Bounds on the magnetization curve of the mixed-spin (1, 1/2) Heisenberg antiferromagnet on a 1/9-depleted simple cubic lattice, J = (3/4, 1, 3/4)

Spins 1 (A sites) and 1/2 (B sites) sit on an infinite simple cubic lattice with 1/9 of its sites removed. Its 3D cell has eight sites (A1, A2, B1 to B6), and B3(1,0,0) is B3 shifted by (1,0,0) cells. Each cell's 21 bonds form three symmetry classes:
class 1, J₁ = 3/4: A1–B1, A1–B2, A1–B3(1,0,0), A1–B4, A1–B5(1,0,0), A1–B6, A2–B1, A2–B2(0,1,0), A2–B3(1,1,0), A2–B4(0,1,1), A2–B5(1,1,1), A2–B6 (making sheets)
class 2, J₂ = 1: B1–B3, B1–B5(0,1,1), B2–B5, B2–B6(−1,−1,0), B3–B4(0,0,1), B4–B6(−1,0,0) (making hexagons)
class 3, J₃ = 3/4: B1–B6(−1,0,0), B2–B3, B4–B5 (making dimers)
H = Σ J Sᵢ·Sⱼ − h Σ Sᶻᵢ counts each bond once, with ħ = 1. Bound the ground-state energy per site e at every h ≥ 0, and the field h* at which all spins become polarized.

Decimal bounds and ranges are rounded outwards (lower ends down, upper ends up). Gaps and the trial energy's size come from the rounded bounds.

Let c₁, c₂, c₃ be the mean of ⟨S·S⟩ over each class, and m that of ⟨Sᶻ⟩, which by site letter is m = (1/4)m(A) + (3/4)m(B). Then e = (9/8)c₁ + (3/4)c₂ + (9/32)c₃ − hm. A piece with total spin T has Tᶻ ≤ T, so any rising line under its levels, plotted against T, is an operator inequality in Tᶻ. Averaged over the piece's symmetry copies, it holds for these means in any state. S₁, S₂, … are a piece's spins as listed, and a sum of spins shares its letter with its quantum number.

The bond B1–A1 has levels −1, 1/2 at T = 1/2, 3/2, so c₁ ≥ max[−1, (3/2)m(A) + (3/2)m(B) − 7/4].
The bond B1–B3 has levels −3/4, 1/4 at T = 0, 1, so c₂ ≥ max[−3/4, 2m(B) − 3/4].
The bond B1–B6(−1,0,0) likewise gives c₃ ≥ max[−3/4, 2m(B) − 3/4].
(a) On the square {B1, B2, B3, A1} (opposite corners first), K = S₁+S₂, L = S₃+S₄ and T = K+L give K·L = (1/2)T(T+1) − (1/2)L(L+1) − (1/2)K(K+1). Its lowest level for each T is −5/2, −1, 3/2 at T = 1/2, 3/2, 5/2, and Tᶻ averages to m(A) + 3m(B). So
  2c₁ + c₂ + c₃ ≥ max[−5/2, (3/2)m(A) + (9/2)m(B) − 13/4, (5/2)m(A) + (15/2)m(B) − 19/4].
(b) On the four-arm star {B1, B3, B5(0,1,1), A1, A2}, K = S₂+S₃+S₄+S₅ and T = S₁+K give S₁·K = (1/2)T(T+1) − (1/2)K(K+1) − 3/8. Its lowest level for each T is −1, −3/2, −2, 3/2 at T = 1/2, 3/2, 5/2, 7/2, and Tᶻ averages to 2m(A) + 3m(B). So
  2c₁ + 2c₂ ≥ max[−2, 7m(A) + (21/2)m(B) − 43/4].
(c) On the six-arm star {A1, B1, B2, B4, B6, B3(1,0,0), B5(1,0,0)}, K = S₂+…+S₇ and T = S₁+K give S₁·K = (1/2)T(T+1) − (1/2)K(K+1) − 1. Its lowest level for each T is −2, −3, −4, −1, 3 at T = 0, 1, 2, 3, 4, and Tᶻ averages to m(A) + 6m(B). So
  6c₁ ≥ max[−4, 3m(A) + 18m(B) − 10, 4m(A) + 24m(B) − 13].
(d) On the five-arm star {B1, B3, B6(−1,0,0), B5(0,1,1), A1, A2}, K = S₂+…+S₆ and T = S₁+K give S₁·K = (1/2)T(T+1) − (1/2)K(K+1) − 3/8. Its lowest level for each T is −3/4, −5/4, −7/4, −9/4, 7/4 at T = 0, 1, 2, 3, 4, and Tᶻ averages to 2m(A) + 4m(B). So
  2c₁ + 2c₂ + c₃ ≥ max[−9/4, 8m(A) + 16m(B) − 57/4].

Minimizing e under these, with c₁ ≤ 1/2, c₂ ≤ 1/4, c₃ ≤ 1/4, |m(A)| ≤ 1 and |m(B)| ≤ 1/2, gives a broken line:
h | optimal c₁, c₂, c₃ | optimal m(A), m(B) | e ≥
0 to 27/16 | −2/3, −1/3, −1/4 | 19/72, 5/24 | −137/128 − (2/9)h
27/16 to 57/16 | −2/3, −1/3, 1/8 | 37/72, 5/24 | −247/256 − (41/144)h
57/16 to 211/48 | −2/3, −43/180, 31/180 | 7/15, 23/90 | −1691/1920 − (37/120)h
211/48 to 265/48 | −4/9, −13/108, 1/108 | 5/9, 17/54 | −677/1152 − (3/8)h
265/48 to 91/16 | −1/6, 1/36, 5/36 | 2/3, 7/18 | −49/384 − (11/24)h
above 91/16 | 1/2, 1/4, 1/4 | 1, 1/2 | 105/128 − (5/8)h
As e is concave in h, and its slope is at least −5/8, only the corners need proof, each by a positive combination of the inequalities. For example:
  h = 0: e = (3/16)(c₁ + c₂) + (3/8)c₁ + (9/32)(2c₁ + 2c₂ + c₃) ≥ −3/16 − 1/4 − 81/128 = −137/128
  h = 211/48: e = (19/96)(2c₁ − 3m(A) − 3m(B)) + (15/32)(c₂ − 2m(B)) + (9/64)(4c₁ + 2c₂ + 2c₃ − 3m(A) − 9m(B)) + (1/12)(2c₁ − m(A) − 6m(B)) ≥ −133/192 − 45/128 − 117/128 − 5/18 = −161/72
  h = 91/16: e = (33/160)(2c₁ − 3m(A) − 3m(B)) + (15/32)(c₂ − 2m(B)) + (9/64)(4c₁ + 2c₂ + 2c₃ − 5m(A) − 15m(B)) + (1/20)(3c₁ − 2m(A) − 12m(B)) ≥ −231/320 − 45/128 − 171/128 − 13/40 = −175/64

Trial states give upper bounds. In the cone state the spins have azimuth 0° at A1, 0° at A2, 180° at B1, 180° at B2, 0° at B3, 180° at B4, 0° at B5, 180° at B6, advancing by 180°, 0° and 0° per cell along the axes, and one polar angle θ. So e ≤ −(105/128) sin²θ + (105/128) cos²θ − (5/8)h cos θ, which is least at cos θ = (4/21)h, up to 1.
State 1 has all spins up: c₁ = 1/2, c₂ = 1/4, c₃ = 1/4 and m = 5/8, so e ≤ 105/128 − (5/8)h.

The pieces are added one at a time below. Gaps are relative to 0.820, the size of the trial energy at h = 0. The last column is what the inequalities allow once e is at most the trial energy, before that is rounded.
h | e ≥ from bonds | with (a) | with (b) | with (c) | with (d) | e ≤ | gap | m over its saturated value
0 | −1.899 | −1.618 | −1.266 | −1.211 | −1.071 | −0.820 (cone) | 31% | ≤ 0.52
1 | −2.024 | −1.743 | −1.391 | −1.350 | −1.293 | −0.879 (cone) | 50% | ≤ 0.63
2 | −2.149 | −1.868 | −1.555 | −1.535 | −1.535 | −1.058 (cone) | 58% | ≤ 0.73
3 | −2.274 | −1.993 | −1.836 | −1.820 | −1.820 | −1.356 (cone) | 57% | 0.15 to 0.83
4 | −2.399 | −2.133 | −2.133 | −2.115 | −2.115 | −1.772 (cone) | 42% | 0.28 to 0.92
5 | −2.743 | −2.508 | −2.508 | −2.463 | −2.463 | −2.308 (cone) | 19% | 0.41 to 1.00

Above h = 91/16 the lower bound equals the polarized state's energy, so h* ≤ 91/16. The cone is lower than that state up to h = 21/4. Small tilts εu, with u = −3, −3, 4, 4, −4, 4, −4, 4 on A1, A2, B1, B2, B3, B4, B5, B6 and reversed with each step along the first axis, do better. As Σ(uᵢ − uⱼ)² is 588, 384 and 192 by class, they change a cell's energy by ε²/2 times hΣSᵢuᵢ² − ΣJSᵢSⱼ(uᵢ − uⱼ)² = 66h − 705/2, which is negative for h < 235/44. So 5.340 ≤ h* ≤ 5.688.